A sum of squares for five Pauli strings on three qubits

Each site has a spin ½ with Pauli matrices X, Y, Z, and a string is a product of these. Enclose the lowest eigenvalue E₀ of
  (a) H = −Y₂ − Y₃ + X₁Z₂ − Z₁Z₃ + 2X₂X₃
  (b) H = −2Y₂ − 2Y₃ + 3X₁Z₂ + 4Z₁Z₃ − X₂X₃

Bounds are rounded outwards (lower ones down, upper ones up). Unless stated otherwise, percentages come from the rounded numbers as printed.

(a) Giving each term its own lowest eigenvalue, E₀ ≥ −6. The aim is to write the energy as a constant plus squares A†A, whose means cannot be negative. In A†A, two strings with real coefficients leave a cross term only if they commute, and a relative factor i reverses that. Take
  A₁ = 3 + X₁Z₂ − 5Z₁Z₃ − 3iZ₁X₃ − 3iZ₁X₂Y₃
    A₁†A₁ = 53 + 6X₁Z₂ − 30Z₁Z₃ − 6Y₁Z₂X₃ − 30Y₃ + 30X₂X₃
  A₂ = 4 + 8X₁Z₂ + 5iX₁X₂ + iZ₁X₃ + 5iX₁Y₂X₃
    A₂†A₂ = 131 + 64X₁Z₂ − 80Y₂ + 16Y₁Z₂X₃ + 80X₂X₃
Let W = 8A₁†A₁ + 3A₂†A₂, and compare it with the energy term by term:
operator | coefficient in W | in 240H
Y₂ | 3·(−80) = −240 | −240
Y₃ | 8·(−30) = −240 | −240
X₁Z₂ | 8·6 + 3·64 = 240 | 240
Z₁Z₃ | 8·(−30) = −240 | −240
X₂X₃ | 8·30 + 3·80 = 480 | 480
Y₁Z₂X₃ | 8·(−6) + 3·16 = 0 | 0
1 | 8·53 + 3·131 = 817 | 0
So 240H = W − 817. As ⟨W⟩ ≥ 0, E₀ ≥ −817/240 ≥ −3.4042.

For an upper bound, take the state (unnormalized, with Z = 1 on ↑):
  7|↑↑↑⟩ + i|↑↑↓⟩ + 5i|↑↓↑⟩ − 5|↑↓↓⟩ − 2|↓↑↑⟩ − 3i|↓↑↓⟩ + 2i|↓↓↑⟩ on sites 1, 2 and 3, with ⟨Y₂⟩ = 8/13, ⟨Y₃⟩ = 76/117, ⟨X₁Z₂⟩ = −6/13, ⟨Z₁Z₃⟩ = 49/117, ⟨X₂X₃⟩ = −8/13
This gives ⟨H⟩ = −8/13 − 76/117 − 6/13 − 49/117 + 2·(−8/13) = −395/117 ≤ −3.3760.

Hence −3.4042 ≤ E₀ ≤ −3.3760, a gap of 0.84% of the trial energy's depth below the spectrum's mean (at 0). Numerically (uncertified) E₀ ≈ −3.3859, so the lower bound has 65% of the slack. Of the unrounded lower bound's slack in the ground state, in shares rounded to add up, the squares in turn hold 80%, 20%.

(b) Term by term, E₀ ≥ −12. Take
  A₁ = 9 + 10X₁Z₂ + 5Z₁Z₃ + 6iX₁X₂ − iX₁Y₂X₃ − iZ₁X₂Y₃
    A₁†A₁ = 244 + 180X₁Z₂ + 90Z₁Z₃ − 120Y₂ − 30X₂X₃ − 60Y₁X₂Z₃
  A₂ = 5 + 6Z₁Z₃ − 2iX₁X₂ + 4iZ₁X₃ − iZ₁X₂Y₃
    A₂†A₂ = 82 + 60Z₁Z₃ + 24Y₁X₂Z₃ − 48Y₃ − 12X₂X₃
Let W = 2A₁†A₁ + 5A₂†A₂:
operator | in W | in 120H
Y₂ | 2·(−120) = −240 | −240
Y₃ | 5·(−48) = −240 | −240
X₁Z₂ | 2·180 = 360 | 360
Z₁Z₃ | 2·90 + 5·60 = 480 | 480
X₂X₃ | 2·(−30) + 5·(−12) = −120 | −120
Y₁X₂Z₃ | 2·(−60) + 5·24 = 0 | 0
1 | 2·244 + 5·82 = 898 | 0
So 120H = W − 898. Thus E₀ ≥ −449/60 ≥ −7.4834.

For an upper bound, take the state:
  (1 + 2i)|↑↑↑⟩ + (−1 + 3i)|↑↑↓⟩ + (2 + i)|↑↓↑⟩ + (−3 + 2i)|↑↓↓⟩ + (−2 − 6i)|↓↑↑⟩ + (2 − i)|↓↑↓⟩ + 7|↓↓↑⟩ + (−1 + 2i)|↓↓↓⟩ on sites 1, 2 and 3, with ⟨Y₂⟩ = 49/66, ⟨Y₃⟩ = 20/33, ⟨X₁Z₂⟩ = −20/33, ⟨Z₁Z₃⟩ = −23/33, ⟨X₂X₃⟩ = 1/11
This gives ⟨H⟩ = −2·(49/66) − 2·(20/33) + 3·(−20/33) + 4·(−23/33) − 1/11 = −244/33 ≤ −7.3939.

Hence −7.4834 ≤ E₀ ≤ −7.3939, a gap of 1.2% of the trial energy's depth below the spectrum's mean (at 0). Numerically E₀ ≈ −7.4526, so the upper bound has 66% of the slack. The squares hold 16%, 84%.